The Hartree–Fock weight in quartet CrN, from energy moments

CrN has a bond of 1.55 Å, with z pointing from Cr to N. Ĥ is the Coulomb Hamiltonian of 9 electrons (22 more are frozen) in 9 orbitals: 8σ² 3π⁴ 1δ² 9σ¹ of Hartree–Fock (ROHF) in def2-TZVP, and the 3 virtual combinations closest to the MINAO space. Its rounded integrals define a finite-basis problem, not the continuum one. Energies are in mEh, with totals counted from E(ROHF) = −1097.562 Eh. The spin-averaged Fock levels are 8σ −445 (51% on Cr), 3π −403 (73% on N), 1δ −141 (100% on Cr), 9σ −123 (91% on Cr), 4π 202 (73% on Cr) and 10σ 226 (55% on N). Percentages are uncertified weights of orbitals on atoms and, below, of vectors in excitations i → a of the ROHF determinant (only the largest are listed).

ψ is the lowest of 1472 ⁴A₂ states (in C₂v), with energy E₀. Bound w = |⟨Φ|ψ⟩|², for the ROHF determinant Φ, from its Lanczos coefficients a_k (diagonal) and b_k, which encode its energy moments, and a sharp floor under the second level. Bounds are rounded outwards. Widths are taken from the printed bounds; other table entries, intermediate steps and diagnostics use unrounded values.

As exceptions, (V/D)², the share of the variance and the share of the slack come from the printed numbers.

The second ⁴A₂ level (56% 3π → 4π), rounded down, is β = −51. A verified Cholesky factorization of Ĥ − β plus a rank-one term proves that only ψ lies below it (this step needs the whole matrix, and is not timed below). So w is Φ's whole weight below −51. These are the heaviest excitations in ψ, each with the norm V and mean energy D of its part of ĤΦ, and the first-order weight (V/D)² (all uncertified):
excitation | coupling V | energy D | (V/D)² | weight in ψ
3π → 4π | 36 | 180 | 0.040 | 0.081
8σ 3π → 4π 10σ | 346 | 1096 | 0.10 | 0.060
3π² → 4π² | 290 | 1198 | 0.059 | 0.048
8σ → 10σ | 33 | 199 | 0.027 | 0.034
8σ² → 10σ² | 162 | 695 | 0.054 | 0.0099

Their V² make up 95% of the variance, b₁² = 495.34². As the mean a₁ = 0 lies above β = −51, two moments allow w = 0. Next, a₂ = 1596.31, so the Ritz values are 798.155 ∓ √(798.155² + 495.34²) = −141.21 and 1737.52. As E₀ is below the first, averaging (Ĥ − 1737.52)² in Φ gives w ≤ (495.34² + 1737.52²)/1878.73² ≈ 0.925 (Gauss). For the other side, the pivots of the Lanczos matrix minus β start from d₁ = 51, with d₂ = 1596.31 + 51 − 495.34²/51 = −3163.7. Closing the chain with a* = β + b₂²/d₂ = −51 + 1082.00²/(−3163.7) = −421.0 makes β an eigenvalue, with the levels −936.6, −51 and 2162.8 (Gauss–Radau) and the lowest eigenvector (1, −1.8908, 3.9683). No spectrum with these moments has less weight below β (Chebyshev–Markov–Stieltjes), so w ≥ 1/(1 + 1.8908² + 3.9683²) ≈ 0.049.

Repeating this for 10 steps (13 ms to find a_k and b_k), the lowest levels also enclose E₀ (Lehmann, Ritz). The last column uses the uncertified w = 0.7220:
k | a_k | b_k | d_k | a* | E₀ ≥ | E₀ ≤ | w ≥ | w ≤ | width/(1 − w)
1 | 0 | 495 | 51 | 4760 | none | 0 | 0 | 1 | 3.6
2 | 1596 | 1082 | −3164 | −421 | −936.6 | −141.2 | 0.049 | 0.925 | 3.2
3 | 3238 | 1664 | 3659 | 706 | −345.8 | −172.1 | 0.270 | 0.883 | 2.2
4 | 3063 | 1592 | 2357 | 1024 | −246.8 | −185.0 | 0.493 | 0.855 | 1.3
5 | 2173 | 1016 | 1149 | 846 | −222.7 | −195.9 | 0.606 | 0.815 | 0.75
6 | 1575 | 897 | 728 | 1053 | −217.1 | −204.3 | 0.643 | 0.765 | 0.44
7 | 3515 | 1458 | 2462 | 812 | −211.8 | −206.5 | 0.688 | 0.748 | 0.22
8 | 2199 | 1750 | 1387 | 2157 | −210.6 | −207.5 | 0.701 | 0.740 | 0.14
9 | 3748 | 1265 | 1591 | 955 | −209.8 | −208.3 | 0.711 | 0.731 | 0.072
10 | 2134 | 963 | 1180 | 735 | −209.28 | −208.68 | 0.7171 | 0.7266 | 0.034

At k = 3, 74% of the slack is in the lower bound, whose spectrum puts 0.65 at −51. The true second level has 0.011, and the heaviest excited levels have 0.054 at −13 (61% 3π → 4π), 0.017 at 79 (35% 8σ → 10σ) and 0.019 at 1033 (26% 8σ 3π² 1δ → 4π² 10σ²), uncertified. Lowering β to −130 or −177 would leave w ≥ 0.028 or 0. Knowing E₀ = −208.98 would give Gordon's w ≤ 1/(1 + (208.98/495.34)²) ≈ 0.849, and then [0.492, 0.808] at k = 2, [0.631, 0.773] at k = 3 and [0.674, 0.744] at k = 4.

Varying Cr–N, with new orbitals each time:
Cr–N | b₁ | a₂ | b₂ | β | w ≥ (Cantelli) | w at k = 2 | w later | heaviest excitation
1.40 Å | 498 | 1753 | 1053 | 44 | 0.007 | [0.244, 0.935] | [0.8330, 0.8370] at k = 9 | 4.2% 3π² → 4π²
1.55 Å | 495 | 1596 | 1082 | −51 | none | [0.049, 0.925] | [0.7194, 0.7245] at k = 11 | 8.1% 3π → 4π
1.70 Å | 357 | 1236 | 994 | −119 | none | [0, 0.934] | [0.3781, 0.3828] at k = 14 | 18% 8σ 3π → 10σ 4π
1.90 Å | 200 | 903 | 927 | −162 | none | [0, 0.958] | [0.1041, 0.1083] at k = 16 | 38% 8σ 3π → 10σ 4π

So w falls at each step from 1.40 Å to 1.90 Å.